Bottom of the lowest band, from local energies, in a square lattice with plane group p4gm

A particle in the infinite continuum has H = −∇² + V, where

V = 6 C₁ + 5 C₂
C₁ = sin 2x sin y − sin x sin 2y
C₂ = cos 2x cos 2y

Lengths are in units of a/2π and energies of (2πħ/a)²/2m, for a square of side a. Reciprocal vectors G = (h, j) have integer entries, and |G|² = h² + j². Bound the least energy E₀, which is measured from V's mean.

Bounds are rounded outwards (lower ones down, upper ones up). Percentages come from the printed numbers.

Term by term V ≥ −(6×2 + 5×1) = −17, and subdividing the cell proves V ≥ v = −8.91. To improve on E₀ ≥ −8.91, write H = (∇ + ∇S)†·(∇ + ∇S) + ε, with S real and periodic. Here ε = V + ∇²S − |∇S|² is the local energy of exp(−S). The first term is nonnegative and annihilates exp(−S), so min ε ≤ E₀ ≤ max ε (Barta).

Build S from C₁ and C₂. Each symmetrized wave C below has −∇²C = tC, so its coefficient in ∇Cᵢ·∇Cⱼ is that in CᵢCⱼ times (tᵢ + tⱼ − t)/2.

wave | t | size at most
C₁ | 5 | 2
C₂ | 8 | 1
C₃ = cos x cos y | 2 | 1
C₄ = cos 2x + cos 2y | 4 | 2
C₅ = cos 3x cos y + cos x cos 3y | 10 | 2
C₆ = cos 4x + cos 4y | 16 | 2
C₇ = sin 4x sin y − sin x sin 4y | 17 | 2
C₈ = cos 3x cos 3y | 18 | 1
C₉ = cos 4x cos 2y + cos 2x cos 4y | 20 | 2
C₁₀ = sin 4x sin 3y − sin 3x sin 4y | 25 | 2
C₁₁ = cos 4x cos 4y | 32 | 1

C₁² = 1/2 − (1/2) C₃ − (1/4) C₄ + (1/2) C₅ − (1/4) C₆ − (1/2) C₈ + (1/4) C₉, so |∇C₁|² = 5/2 − 2 C₃ − (3/4) C₄ + (3/4) C₆ + 2 C₈ − (5/4) C₉
C₁C₂ = −(1/4) C₇ + (1/4) C₁₀, so ∇C₁·∇C₂ = (1/2) C₇ − (3/2) C₁₀
C₂² = 1/4 + (1/4) C₆ + (1/4) C₁₁, so |∇C₂|² = 2 − 2 C₁₁

For S = s₁C₁ + s₂C₂, ε has mean −2.5 s₁² − 2 s₂², and its terms include C₁ times 6 − 5 s₁ and C₂ times 5 − 8 s₂.

The coefficients 1.2 and 0.625 would make ∇²S cancel V. Tuned for a term-by-term estimate, S = 0.21 C₁ + 0.62 C₂ gives
ε = −0.87905 + 4.95 C₁ + 0.04 C₂ + 0.0882 C₃ + 0.033075 C₄ − 0.033075 C₆ − 0.1302 C₇ − 0.0882 C₈ + 0.055125 C₉ + 0.3906 C₁₀ + 0.7688 C₁₁.
The waves add up to at most 12.170 in size, so E₀ ≥ −13.05, which is no better than v.

Tuned for the true minimum, S = 0.62 C₁ + 0.36 C₂ gives
ε = −1.2202 + 2.9 C₁ + 2.12 C₂ + 0.7688 C₃ + 0.2883 C₄ − 0.2883 C₆ − 0.2232 C₇ − 0.7688 C₈ + 0.4805 C₉ + 0.6696 C₁₀ + 0.2592 C₁₁.
Subdivision proves −4.75 ≤ ε ≤ 5.0 everywhere.

Since min ε is concave in S, it can be maximized numerically, and then proved by subdivision. The listed waves join S in order of their terms' sizes in the last ε above. The shortfall is measured from the upper end of −3.5774 ≤ E₀ ≤ −3.5773, which Ritz's method and a Schur complement give in 476 fully symmetric functions (the ground state is positive, so it has that symmetry).

waves in S | rounded coefficients of C₁, C₂ | E₀ ≥ | relative shortfall | time
C₁ and C₂ | 0.62, 0.36 | −4.75 | 33% | 16 ms
+ C₉, C₁₀ | 0.73, 0.44 | −4.46 | 25% | 42 ms
+ C₃, C₄, C₈ | 0.73, 0.45 | −4.12 | 15% | 72 ms
+ C₅, C₆, C₇, C₁₁ | 0.79, 0.50 | −3.86 | 7.9% | 0.2 s
+ 11 more from the previous row's ε | 0.91, 0.53 | −3.670 | 2.6% | 1.3 s
+ 22 more from the previous row's ε | 0.98, 0.56 | −3.603 | 0.72% | 3.0 s

Add one wave to C₁ and C₂ and optimize again, for six of the nine others. C₃ with a rounded coefficient of 0.14 gives E₀ ≥ −4.64 (removing 9.4% of the shortfall), C₄ with −0.0096 gives −4.72 (2.6%), C₈ with −0.025 gives −4.60 (13%), C₉ with 0.020 gives −4.51 (20%) and C₁₀ with 0.013 gives −4.71 (3.4%). C₆ removes little or nothing.

Second-order perturbation theory gives −6²×(1/2)/5 − 5²×(1/4)/8 ≈ −4.381, which is provably too low, by about 22% of |E₀|.